Two qubits, and two modes with rotating-wave and transverse coupling

With Pauli matrices X, Y, Z and untruncated oscillators a and b, in units of a's quantum,
H = 0.5(Z₁ + Z₂) + a†a + 1.5b†b + [(0.6(X₁ + X₂) − 0.6i(Y₁ + Y₂))a† + h.c.] + 0.6X₁(b + b†).
Bound the ground energy E from below, by sums of squares and by constraints on the ground state's moments.

Bounds are rounded outwards (lower ones down, upper ones up). Gaps and percentages come from the printed numbers, unless stated otherwise.

H is real and commutes with Z₁Z₂(−1)^(a†a + b†b). A Ritz state with up to 10 quanta gives E ≤ −2.10295772, which is S ≈ 1.10 below the uncoupled level at −1.000. Dropping the squares A†A with A = 0.6(X₁ + X₂) − 0.6i(Y₁ + Y₂) + a and 1.5A†A with A = 0.4X₁ + b leaves −1.68 − 0.22(Z₁ + Z₂) − 0.72(X₁X₂ + Y₁Y₂), so E ≥ −3.1200, a gap of 0.92 S.

Any other squares A†A may be dropped too, if what remains acts on the qubits alone. Letting A combine a, a†, b, b† and qubit operators of the same symmetry gives −2.4039, closing 70% of that gap. Further terms in A, the best pair first, with the runners-up in brackets:
Z₁a and Z₁a†: −2.1459, 96% closed (in their place, the pair with Z₂a would reach about −2.1590 and that with Z₁Z₂a −2.2913).
Z₁Z₂a and Z₁Z₂a†: −2.1326, 97% closed (in their place, the pair with Z₂a would reach about −2.1338 and that with X₁X₂b −2.1365).
X₁X₂b and X₁X₂b†: −2.1166, 99% closed (in their place, the pair with iX₁Y₂b would reach about −2.1261 and that with Y₁Y₂a −2.1273).
Y₁Y₂a and Y₁Y₂a†: −2.1110, 99% closed (in their place, the pair with iY₁X₂a would reach about −2.1115 and that with X₁X₂a −2.1123).
Z₁b and Z₁b†: −2.1075, 99.6% closed (in their place, the pair with Z₂a would reach about −2.1086 and that with iY₁X₂b −2.1091).

Pruned and rounded, such a certificate is H = R + Σ Qᵢⱼvᵢ†vⱼ, with Q positive semidefinite and given by its lower triangle:
v = (X₁, iY₁, Z₁X₂, iZ₁Y₂, a, a†, b, Z₁a, Z₁a†, Z₁Z₂a, Z₁Z₂a†),
Q = [0.617; −0.133, 0.377; −0.074, 0.02, 0.377; 0.02, −0.074, −0.133, 0.377; 0.152, −0.152, 0.002, −0.002, 0.097; 0.114, 0.114, −0.002, −0.002, 0, 0.114; 0.6, 0, 0, 0, 0, 0, 1.5; −0.235, 0.235, 0.235, −0.235, −0.117, 0, 0, 0.37; 0.099, 0.099, 0.099, 0.099, 0, 0.117, 0, 0, 0.208; −0.002, 0.002, −0.152, 0.152, −0.02, 0, 0, −0.117, 0, 0.097; −0.002, −0.002, 0.114, 0.114, 0, 0.02, 0, 0, 0.117, 0, 0.114].
Expanding reproduces H's terms with oscillators, for example:
X₁a: 0.152 + 0.114 + 0.235 + 0.099 = 0.6
iY₁a: 0.235 + 0.099 + 0.152 + 0.114 = 0.6
X₂a: 0.235 + 0.099 + 0.152 + 0.114 = 0.6
iY₂a: 0.152 + 0.114 + 0.235 + 0.099 = 0.6
X₁b: 0.6
a†a: 0.097 + 0.114 + 0.37 + 0.208 + 0.097 + 0.114 = 1
b†b: 1.5
X₁Z₂a: 0.002 − 0.002 = 0
iY₁Z₂a: 0.002 − 0.002 = 0
Z₁X₂a: 0.002 − 0.002 = 0
What remains is R = −2.184 − 0.04(X₁X₂ + Y₁Y₂ + Z₁Z₂), whose lowest eigenvalue gives E ≥ −2.224. This short version closes 88% of the first gap.

Allowing every A that is linear in the oscillators is the same as minimizing ⟨H⟩ over moments of degree 2 with all ⟨A†A⟩ ≥ 0, and gives −2.1052. An eigenstate also has ⟨[H, O]⟩ = 0, which that optimum violates. Of the most violated cases, these four gain most, with shares from unrounded bounds:
[H, X₂a] = −0.6 − 0.6Z₂ − 0.6X₁X₂ + 0.6iY₁X₂ − X₂a + iY₂a + 1.2(Z₂a² − Z₂a†a) has the mean 0.14. Imposed alone, it closes 44% of what is left.
[H, iY₂a] = −0.6 − 0.6Z₂ − 0.6iX₁Y₂ − 0.6Y₁Y₂ + X₂a − iY₂a − 1.2(Z₂a² + Z₂a†a) has the mean −0.13. Imposed alone, it closes 35% of what is left.
[H, Z₁X₂a] = −0.6Z₁ + 0.6(X₁X₂ − Z₁Z₂) − 0.6iY₁X₂ − Z₁X₂a + iZ₁Y₂a − 1.2(X₁X₂a² − X₁X₂a†a − Z₁Z₂a² + Z₁Z₂a†a) − 1.2i(Y₁X₂a² + Y₁X₂a†a + Y₁X₂ab + Y₁X₂b†a) has the mean −0.14. Imposed alone, it closes 34% of what is left.
[H, iZ₁Y₂a] = −0.6Z₁ + 0.6iX₁Y₂ + 0.6(Y₁Y₂ − Z₁Z₂) + Z₁X₂a − iZ₁Y₂a − 1.2i(X₁Y₂a² − X₁Y₂a†a) + 1.2(Y₁Y₂a² + Y₁Y₂a†a − Z₁Z₂a² − Z₁Z₂a†a + Y₁Y₂ab + Y₁Y₂b†a) has the mean 0.13. Imposed alone, it closes 22% of what is left.
A ground state has ⟨O†[H, O]⟩ ≥ 0 as well, since O cannot lower its energy. The cases that limit the fourth moments are
O = a²: ⟨1.2(X₁a†²a + X₂a†²a) − 1.2i(Y₁a†²a + Y₂a†²a) + 2a†²a²⟩ ≤ 0.
O = ab: ⟨0.6(X₁a†b†a + X₁a†b†b + X₂a†b†b) − 0.6i(Y₁a†b†b + Y₂a†b†b) + 2.5a†b†ab⟩ ≤ 0.
O = b²: ⟨1.2X₁b†²b + 3b†²b²⟩ ≤ 0.

In the table O runs over the products whose commutator fits the degree, and ⟨Oᵢ†[H, Oⱼ]⟩ is a positive matrix.
constraints | moments | lower bound | gap/S | time
degree 2: squares | 65 | −2.1052 | 0.0020 | 20 ms
and [H, O] | 65 | −2.10351 | 5.0e-4 | 20 ms
and O†[H, O] | 65 | −2.10351 | 5.0e-4 | 30 ms
degree 4: squares alone | 291 | −2.1052 | 0.0020 | 0.2 s
and O†[H, O] for O = a², ab, b² | 291 | −2.10310 | 1.3e-4 | 0.2 s
and [H, O] | 291 | −2.102998 | 3.7e-5 | 0.2 s
and O†[H, O] | 291 | −2.10295773 | 9.1e-9 | 0.9 s
Squares of degree 4 alone gain nothing, as their quartic terms cannot cancel. The solver's residuals are bounded with the ground state's ‖aᵏψ‖ ≤ 2.4ᵏ and ‖bᵏψ‖ ≤ 0.4ᵏ, which follow from taking those powers for O. Maximizing ⟨H⟩ under the last row's constraints gives E ≤ −2.0990 with no trial state.

With ⟨H⟩ held below the Ritz bound, the sixth row encloses these moments of the equal mixture of ground states:
moment | first row's optimum (uncertified) | proved
⟨Z₁⟩ | −0.147 | [−0.1536, −0.1531]
⟨Z₂⟩ | −0.170 | [−0.1681, −0.1676]
⟨X₁a⟩ | −0.769 | [−0.737, −0.734]
⟨iY₁a⟩ | −0.455 | [−0.472, −0.469]
⟨X₂a⟩ | −0.776 | [−0.717, −0.714]
⟨iY₂a⟩ | −0.456 | [−0.509, −0.507]
⟨X₁b⟩ | −0.295 | [−0.2898, −0.2892]
⟨a²⟩ | 0.380 | [0.281, 0.287]
⟨a†a⟩ | 1.204 | [1.175, 1.178]